First hole band in a continuum model of twisted bilayer MoTe₂ at 4.5°

Take a moiré period of 4.5 nm and a mass of 0.6 mₑ, rounded so that a wave p = (h, j), in reciprocal vectors 60° apart, costs 165|p|² = 165(h² + hj + j²) meV. Summing over g = (1, 0), (−1, 1), (0, −1), and with illustrative couplings, one valley's holes see −10 Σ cos(g·r + 90°) in layer 1 and −10 Σ cos(g·r − 90°) in layer 2. Tunnelling out of layer 2 multiplies by −6 Σ exp(iq·r), over q = (−1/3, −1/3), (2/3, −1/3), (−1/3, 2/3). Bloch vector k has p = k + G + K in layer 1 and k + G − K in layer 2, with K = (1/3, 1/3). G is any reciprocal vector. With bands E₁(k) ≤ E₂(k) ≤ …, bound the first one's width W and the gap Δ = min E₂ − max E₁, and test whether the band is topological.

Bounds not marked as approximate are rounded outwards (lower ones down, upper ones up), scaled squared distances up and margins down. Percentages and bounds on W and Δ come from the printed numbers.

The potential is at least −26 and the tunnelling at most 18 in norm, so H ≥ 165|p|² − 44. Using that on the waves beyond a cutoff, in the Schur complement, gives a lower matrix to set against Ritz's. At Γ and ±K, combine each wave with its turns by 120°, which takes (1, 0) to (−1, 1), and by 240°, weighted by 1, ωᵐ and ω²ᵐ, with ω = exp(2πi/3). H conserves this rotation index m, and the waves with |p|² ≤ 1/3 give these small matrices:

k | m | layer: diagonal entry | size of coupling | lowest level ≤ | with more waves
Γ | 0 | 1: 55 − 10 cos 90° = 55; 2: 55 − 10 cos 90° = 55 | 12 | 43.0 | [42.6, 42.7]
Γ | 1 | 1: 55 − 10 cos 210° ≈ 63.66; 2: 55 − 10 cos 210° ≈ 63.66 | 6 | 57.7 | [56.2, 56.3]
Γ | 2 | 1: 55 − 10 cos 330° ≈ 46.34; 2: 55 − 10 cos 330° ≈ 46.34 | 6 | 40.4 | [40.1, 40.2]
K | 0 | 1: 55 − 10 cos 90° = 55; 2: 0 | 6√3 | −1.8 | [−2.8, −2.7]
K | 1 | 1: 55 − 10 cos 330° ≈ 46.34 | – | 46.4 | [45.2, 45.3]
K | 2 | 1: 55 − 10 cos 210° ≈ 63.66 | – | 63.7 | [62.2, 62.3]

Inversion with the layers swapped gives −K the levels of K, with the same m. In the whole zone |k| ≤ 1/√3, and one lower matrix serves for all levels below 47 if the omitted waves lie higher:

waves | omitted waves at least | upper − lower for E₁ and E₂ at the corners
24 | 165(√(13/3) − 1/√3)² − 44 ≈ 329 | up to about 0.061
42 | 165(√(19/3) − 1/√3)² − 44 ≈ 577 | up to about 0.00017

The symmetry k → −k, the rotations and a mirror with complex conjugation leave 1/12 of the zone, a triangle with corners Γ = (0, 0), M = (1/2, 0) and K = (1/3, 1/3). Cut it into cells, and let μ ≤ E₁ be the lower matrix's least eigenvalue. For any point c, μ − 165|k − c|² is concave in k, so its least value at the corners bounds the whole cell. With rounded entries, four triangles give E₁ ≥ −3.1:

corners | μ there | c | 165 × squared distance to c | least difference
Γ, M, (1/6, 1/6) | 40.1, 6.0, 9.9 | (0.38, 0.06) | 28.2, 1.8, 5.7 | 4.2
(1/6, 1/6), (1/3, 1/12), K | 9.9, 6.1, −2.8 | (0.33, 0.32) | 12.5, 9.2, 0.1 | −3.1
(1/3, 1/12), (5/12, 1/6), K | 6.1, 0.2, −2.8 | (0.33, 0.32) | 9.2, 3.0, 0.1 | −3.1
(1/3, 1/12), M, (5/12, 1/6) | 6.1, 6.0, 0.2 | (5/12, 1/6) | 3.5, 3.5, 0 | 0.2

From above, freeze each cell's lowest state at its centre. Its energy is convex in k, so the corners prove E₁ ≤ 44.2:

corners | frozen state's energy there
Γ, (1/4, 0), (1/12, 1/12) | 44.2, 17.3, 26.2
(1/12, 1/12), (1/4, 0), (1/6, 1/6) | 25.5, 18.2, 10.7
(1/6, 1/6), M, K | 10.4, 9.8, −2.1
(1/4, 0), M, (1/6, 1/6) | 17.3, 7.6, 12.1

E₂ is bounded from below like E₁, after adding to the lower matrix a large multiple of the projector on the centre's lowest state, which has rank one. Conversely, E₁ ≤ −2.770 at K, E₁ ≥ 40.154 at Γ and E₂ ≤ 17.531 at M, so Δ ≤ −22.623 and W ≥ 42.924. The slack is the distance to that, as a share of it. Now bisect the worst cell repeatedly, each half keeping its parent's bound if that is better. Here the corner values and distances aren't rounded.

triangles, at most | min E₁ ≥ | max E₁ ≤ | min E₂ ≥ | W ≤ | slack | time
4 | −2.9 | 44.2 | 14.6 | 47.1 | 9.7% | 86 ms
16 | −2.818 | 40.170 | 17.468 | 42.988 | 0.15% | 0.3 s

So 42.924 ≤ W ≤ 42.988 and −22.702 ≤ Δ ≤ −22.623 meV. The bands overlap in energy, so these bounds don't show that band 1 is separate, or decide its Chern number.

As the bias (half of which is added to layer 1, and half taken from the last layer) varies from its 0 meV, these are the lowest state's m and the least margin by which it lies below the next:

bias | Γ | K | −K
0 | 2, by 2.4 | 0, by 47 | 0, by 47
5 | 2, by 2.8 | 0, by 52 | 0, by 43
15 | 2, by 4.1 | 0, by 62 | 0, by 33
40 | 2, by 6.4 | 0, by 86 | 0, by 11
80 | 2, by 7.7 | 0, by 125 | 1, by 5.2

So bands 1 and 2 touch at −K between 40 and 80.